The vorticity at which a superconducting disc nucleates in a non-uniform field

The linearized Ginzburg–Landau operator H = (−i∇ − A)² acts on the continuum disc r < 1, with ∂ψ/∂r = −2ψ at r = 1. The field is B = −4 + 8r², so A_φ = −2r + 2r³. Which angular factor e^(imφ) has the lowest level E, and what is E?

Bounds are rounded outwards (lower ones down, upper ones up). Gaps come from the printed numbers.

The enclosed flux is Φ = −2r² + 2r⁴ quanta, and sector m has the potential (m − Φ)²/r². Since −0.5 ≤ Φ ≤ 0, any m < −1 or m > 0 has a higher potential everywhere than the nearer of those two, and can't be lowest. Put x = r² and write the radial function as r^|m| f(x). For f > 0 obeying the boundary conditions, a sector's lowest level lies within the range of Hf/f (Barta). When its numerator and denominator are expanded in x^j(1 − x)^(n − j), with n the larger degree, Hf/f is a weighted mean of the ratios of their coefficients. Numerical solutions suggest separating the sectors at 4.7.

m = 0: Hf = −4x f″ − 4f′ + (4x − 8x² + 4x³)f, with f′(1) = −f(1).
  f = 2 − x, f′ = −1,
  Hf/f = (4 + 8x − 20x² + 16x³ − 4x⁴)/(2 − x).
The ratios are 4/2 ≈ 2.00, 24/7 ≈ 3.43, 28/9 ≈ 3.11, 16/5 ≈ 3.20, 4/1 ≈ 4.00, all below 4.7.

m = −1: Hf = −4x f″ − 8f′ − (4 − 8x + 8x² − 4x³)f, with f′(1) = −(3/2)f(1).
  f = 7 − 8x + 4x² − x³, f′ = −8 + 8x − 3x²,
  Hf/f = (36 − 8x − 88x² + 128x³ − 72x⁴ + 24x⁵ − 4x⁶)/(7 − 8x + 4x² − x³).
The ratios are 36/7 ≈ 5.14, 208/34 ≈ 6.12, 412/69 ≈ 5.97, 416/75 ≈ 5.55, 244/46 ≈ 5.30, 88/15 ≈ 5.87, 16/2 ≈ 8.00, all above 4.7.

So the ground state has m = 0. Polynomials fitted to flatten Hf/f about the numerical energies, checked exactly, for it and for m = −1, which lies about 2.99 higher:
degree | E ≥ | E ≤ | m = −1 level ≥ | ≤ | E's gap/splitting | seconds
3 | 2.69 | 3.08 | 5.47 | 6.20 | 0.13 | 0.01
4 | 2.898 | 2.957 | 5.83 | 5.99 | 0.020 | 0.01
6 | 2.93015 | 2.93099 | 5.9147 | 5.9173 | 2.8e-4 | 0.02
8 | 2.930579 | 2.930592 | 5.915987 | 5.916021 | 4.3e-6 | 0.02

The candidate sectors' lowest levels are about 5.916 (m = −1) and 2.931 (m = 0).

The lowest sector as B is scaled:
factor | m | lower | upper
0.3 | 0 | 2.5918 | 2.5919
0.55 | 0 | 2.6710 | 2.6711
0.85 | 0 | 2.8273 | 2.8274
1 | 0 | 2.9305 | 2.9306
1.1 | 0 | 3.0086 | 3.0087